Delsarte–Yudin bounds for 52 particles on the sphere S³ with the harmonic contact repulsion max(0, 1 − r/1.1)²

N = 52 classical particles lie on the unit sphere in ℝ⁴, and r is the chord between two. The energy E sums max(0, 1 − r/1.1)² over all 1326 pairs, and E₀ is its minimum. Particles may coincide.

Bounds are rounded outwards (lower ones down, upper ones up). Gaps and the slack on the trial come from the printed bounds, and shares of the slack are rounded so that they add up.

Write max(0, 1 − r/1.1)² as f(t), with t = x·y = 1 − r²/2. The zonal polynomials of S³ are P₁ = t, P₂ = (4t² − 1)/3, P₃ = 2t³ − t, P₄ = (16t⁴ − 12t² + 1)/5, P₅ = (16t⁵ − 16t³ + 3t)/3, … By the addition theorem, each structure factor S_k = 1 + (1/26) Σ_pairs P_k(t) is a sum of squares. For h = Σ c_k P_k,
E = 1352 c₀ − 26 h(1) + Σ_pairs (f − h) + 26 Σ_(k≥1) c_k S_k,
so E₀ ≥ 1352 c₀ − 26 h(1) if h ≤ f and c₁, c₂, … ≥ 0. Numerically f = 0.0270 + 0.0897 P₁ + 0.147 P₂ + 0.164 P₃ + 0.137 P₄ + 0.0869 P₅ + 0.0446 P₆ + 0.0257 P₇ + 0.0251 P₈ + … No coefficient with 1 ≤ k ≤ 20 is below −10⁻⁵.

Linear programs find h, and interval arithmetic proves h ≤ f. The dual optimum (uncertified) gives a particle w partners at each contact point t, and its first negative S_k shows the least degree worth trying next. Up to degree 2 nothing beats h = 0 noticeably.
degree | t (w) with w ≥ 0.01 | f(t) | lower bound | next S_k ≤ −0.002 (k ≤ 20) | seconds
3 | −0.517 (24.9), 0.453 (26.1) | 0, 0.002 | 1.6 | S₄ = −8.4 | 0.1
4 | −1 (3.5), −0.305 (27.6), 0.547 (19.9) | 0, 0, 0.018 | 9.40 | S₅ = −8.4 | 0.1
5 | −0.726 (11.8), −0.062 (24.5), 0.598 (10), 0.668 (4.7) | 0, 0, 0.034, 0.067 | 17.06 | S₆ = −4.2 | 0.09
7 | −1 (0.84), −0.684 (11.1), −0.115 (21), 0.493 (14.8), 0.805 (3.2) | 0, 0, 0, 0.007, 0.187 | 18.256 | S₉ = −4.7 | 0.09
9 | −0.857 (4.3), −0.547 (10.5), −0.06 (19), 0.499 (13.5), 0.788 (3.6) | 0, 0, 0, 0.008, 0.166 | 18.420 | S₁₀ = −2.5 | 0.1
12 | −0.804 (7.2), −0.407 (10.5), −0.042 (15.6), 0.483 (13.8), 0.786 (3.9) | 0, 0, 0, 0.006, 0.164 | 18.512 | S₁₄ = −1.3 | 0.1
20 | −0.813 (6.5), …, −0.175 (4), −0.003 (12.1), 0.487 (13.5), 0.785 (3.9) | 0, …, 0, 0, 0.006, 0.163 | 18.551 | – | 0.1

The best of 300 descents has, numerically, 26 kinds of site, with t from −0.928 to 0.813. Its S_k start 7.6×10⁻⁵, 0.00033, 0.00049, 0.00052, 0.0042, 0.065, 2.7, 1.2. Its verified energy gives 18.551 ≤ E₀ ≤ 18.999. Random positions average 35.78, so the correlation energy (the amount that the upper bound saves) is 16.78. Relative to the correlation energy, the gap is 104% at degree 3, 57% at 4, 12% at 5, 4.4% at 7, 3.5% at 9, 2.9% at 12 and 2.7% at 20.

A short certificate is exactly
h = 0.02515 + 0.0844 P₁ + 0.1376 P₂ + 0.1508 P₃ + 0.116 P₄ + 0.0608 P₅ + 0.0162 P₆ + 0.0038 P₉ + 0.0024 P₁₀,
with h ≤ f proved on 24 subintervals. It has h(1) = 0.59715 against f(1) = 1, so E₀ ≥ 18.476. Its slack on the trial is 0.523. From unrounded values, the S_k supply 16.8% of that, including S₆ (5.2%), S₉ (5.9%) and S₁₀ (3.5%). The table shares out the rest, assigning the trial's pairs to the nearest local minimum of f − h.
t | P₁, P₂, P₃, P₄, P₅, P₆, P₉, P₁₀ | f | h | pairs | share of slack
−0.806 | −0.806, 0.533, −0.241, −0.009, 0.172, −0.232, −0.009, 0.097 | 0 | −0.00001 | 203 | 6.4%
−0.407 | −0.407, −0.112, 0.272, −0.11, −0.107, 0.153, 0.095, 0.01 | 0 | −0.00001 | 236 | 3.4%
−0.043 | −0.043, −0.331, 0.043, 0.196, −0.043, −0.137, −0.042, −0.081 | 0 | −0.00001 | 442 | 21.5%
0.483 | 0.483, −0.022, −0.258, −0.186, 0.022, 0.151, −0.108, −0.077 | 0.00571 | 0.00566 | 331 | 41.1%
0.786 | 0.786, 0.49, 0.185, −0.061, −0.204, −0.231, 0.06, 0.127 | 0.16423 | 0.16418 | 114 | 10.8%

The same h gives E₀ ≥ 0.012575N² − 0.298575N for every N.
N | lower | upper
50 | 16.508 | 17.011
51 | 17.480 | 17.995
52 | 18.476 | 18.999
53 | 19.498 | 20.060
54 | 20.545 | 21.107